Casimir inequalities for a spin-(½, ½, 1) Heisenberg strip with three sites, six squares and one hexagon per cell

Each cell n ∈ ℤ has spins aₙ, bₙ and cₙ of lengths ½, ½ and 1 (ħ = 1), and

H = Σₙ [4 (aₙ·bₙ + aₙ·cₙ + cₙ·aₙ₊₂ + aₙ·aₙ₊₁ + bₙ·bₙ₊₁) + 3 cₙ·cₙ₊₁].

Bound the ground-state energy per cell, e, in exact rationals by adding angular momenta.

Bounds and percentage ranges are rounded outwards (lower ends down, upper ends up), but a fraction's decimal after ≈ is rounded to the nearest. The gap and percentages come from the printed bounds.

Averaged over n, let x = ⟨aₙ·bₙ⟩, y = ⟨aₙ·cₙ + cₙ·aₙ₊₂⟩/2, z = ⟨aₙ·aₙ₊₁⟩, u = ⟨bₙ·bₙ₊₁⟩ and v = ⟨cₙ·cₙ₊₁⟩, so that e = 4x + 8y + 4z + 4u + 3v. A block here is two groups of spins, with one coupling inside each and one between them. The pairs in a group of total length A add up to [A(A + 1) − Σs(s + 1)]/2, and groups of lengths A ≥ B have a scalar product in [−B(A + 1), AB]. A block's lowest level, averaged over its images under the lattice's symmetries, is a linear inequality on the means, and a linear program combines these.

Single bonds give x ≥ −3/4, y ≥ −1, z ≥ −3/4, u ≥ −3/4 and v ≥ −2, so e ≥ −3 − 8 − 3 − 3 − 6 = −23.

Blocks of three spins:
- b₂·(b₁ + a₂) ≥ −½×(1 + 1), so x + u ≥ −1 (the last optimum had −3/2).
- a₃·(c₁ + c₃) ≥ −½×(2 + 1), so y ≥ −3/4 (was −1).
- a₂·(a₁ + a₃) ≥ −½×(1 + 1), so z ≥ −1/2 (was −3/4).
- c₂·(c₁ + c₃) ≥ −1×(2 + 1), so v ≥ −3/2 (was −2).
Then e = 4(x + u) + 8y + 4z + 3v ≥ −4 − 6 − 2 − 9/2 = −33/2 = −16.5. An optimal point is x = −1/2, y = −3/4, z = −1/2, u = −1/2, v = −3/2.

Blocks of four spins:
- a₃·(c₁ + b₃ + c₃) ≥ −½×(5/2 + 1), so x + 2y ≥ −7/4 (was −2).
- a₂·(a₁ + b₂ + a₃) ≥ −½×(3/2 + 1), so x + 2z ≥ −5/4 (was −3/2).
- b₂·(b₁ + a₂ + b₃) ≥ −½×(3/2 + 1), so x + 2u ≥ −5/4 (was −3/2).
- a₃·(c₁ + a₂ + c₃) ≥ −½×(5/2 + 1), so 2y + z ≥ −7/4 (was −2).
- c₂·(c₁ + a₂ + c₃) ≥ −1×(5/2 + 1), so y + 2v ≥ −7/2 (was −15/4).
Then e = (13/12)(x + 2y) + (11/12)(x + 2z) + 2(x + 2u) + (13/6)(2y + z) + (3/2)(y + 2v) ≥ −91/48 − 55/48 − 5/2 − 91/24 − 21/4 = −175/12 ≈ −14.5833. An optimal point is x = −5/12, y = −2/3, z = −5/12, u = −5/12, v = −17/12.

Blocks of five spins:
- a₂·(a₁ + b₂ + c₂ + a₃) ≥ −½×(5/2 + 1), so x + y + 2z ≥ −7/4 (was −23/12).
- a₃·(c₁ + a₂ + b₃ + c₃) ≥ −½×(3 + 1), so x + 2y + z ≥ −2 (was −13/6).
- a₃·(c₁ + a₂ + c₃ + a₄) ≥ −½×(3 + 1), so y + z ≥ −1 (was −13/12).
- c₂·(c₁ + a₂ + c₃ + a₄) ≥ −1×(3 + 1), so y + v ≥ −2 (was −25/12).
Then e = (1/2)(x + y + 2z) + (3/2)(x + 2y + z) + 2(x + 2u) + (3/2)(y + z) + 3(y + v) ≥ −7/8 − 3 − 5/2 − 3/2 − 6 = −111/8 = −13.875. An optimal point is x = −3/8, y = −5/8, z = −3/8, u = −7/16, v = −11/8.

Blocks of six spins:
- a₃·(c₁ + a₂ + b₃ + c₃ + a₄) ≥ −½×(7/2 + 1), so x + 2y + 2z ≥ −9/4 (was −19/8).
Then e = (x + 2y + z) + (x + 2y + 2z) + 2(x + 2u) + (y + z) + 3(y + v) ≥ −2 − 9/4 − 5/2 − 1 − 6 = −55/4 = −13.75. An optimal point is x = −1/4, y = −3/4, z = −1/4, u = −1/2, v = −5/4.

All two-group blocks of up to six among nine consecutive spins (ordered a₁, b₁, c₁, a₂, …), with 18 unknowns, stay at −55/4.

From above, take products of blocks in which two groups at full length are coupled to their least total spin. The projection theorem gives the moments, and a bond between blocks has their product. Periods of 1, 2 and 3 cells were searched.
- Single spins, repeated every two cells: point a₁, b₂, c₂ up and b₁, c₁, a₂ down. Then x = −1/4, y = −1/2, z = −1/4, u = −1/4 and v = −1, so e ≤ −10.
- Pairs: nothing lower was found.
- Up to four spins: nothing lower was found.

Numerically, locally translation-invariant density matrices on 9 spins certify e ≥ −13.241 (0.5 s for the best cluster tried), and a matrix-product state of bond dimension 32 certifies e ≤ −12.579 (1 s). The gap between the rational bounds −55/4 and −10 is 3.75, about 30% of |e| ≈ 12.579. By the numerical bounds, the rational lower bound's own error is 13 to 32% of that gap.

The matrix-product state has x = −0.295, y = −0.615, z = −0.288, u = −0.398 and v = −1.245 (uncertified). Its excess over −55/4, which includes its own error, is the sum of each inequality's slack times its multiplier:

inequality | slack | multiplier | product
x + 2y + z ≥ −2 | 0.187 | 1 | 0.187
x + 2y + 2z ≥ −9/4 | 0.149 | 1 | 0.149
x + 2u ≥ −5/4 | 0.159 | 2 | 0.318
y + z ≥ −1 | 0.097 | 1 | 0.097
y + v ≥ −2 | 0.140 | 3 | 0.420

These products, from the rounded means, add up to 1.171.

With coupling J on the v bonds, e = 4x + 8y + 4z + 4u + Jv. The inequalities above give:

J | optimal x, y, z, u, v | e ≥
0 to 4 | −1/4, −3/4, −1/4, −1/2, −5/4 | −10 − (5/4)J
4 to 16 | −1/4, −1/2, −1/2, −1/2, −3/2 | −9 − (3/2)J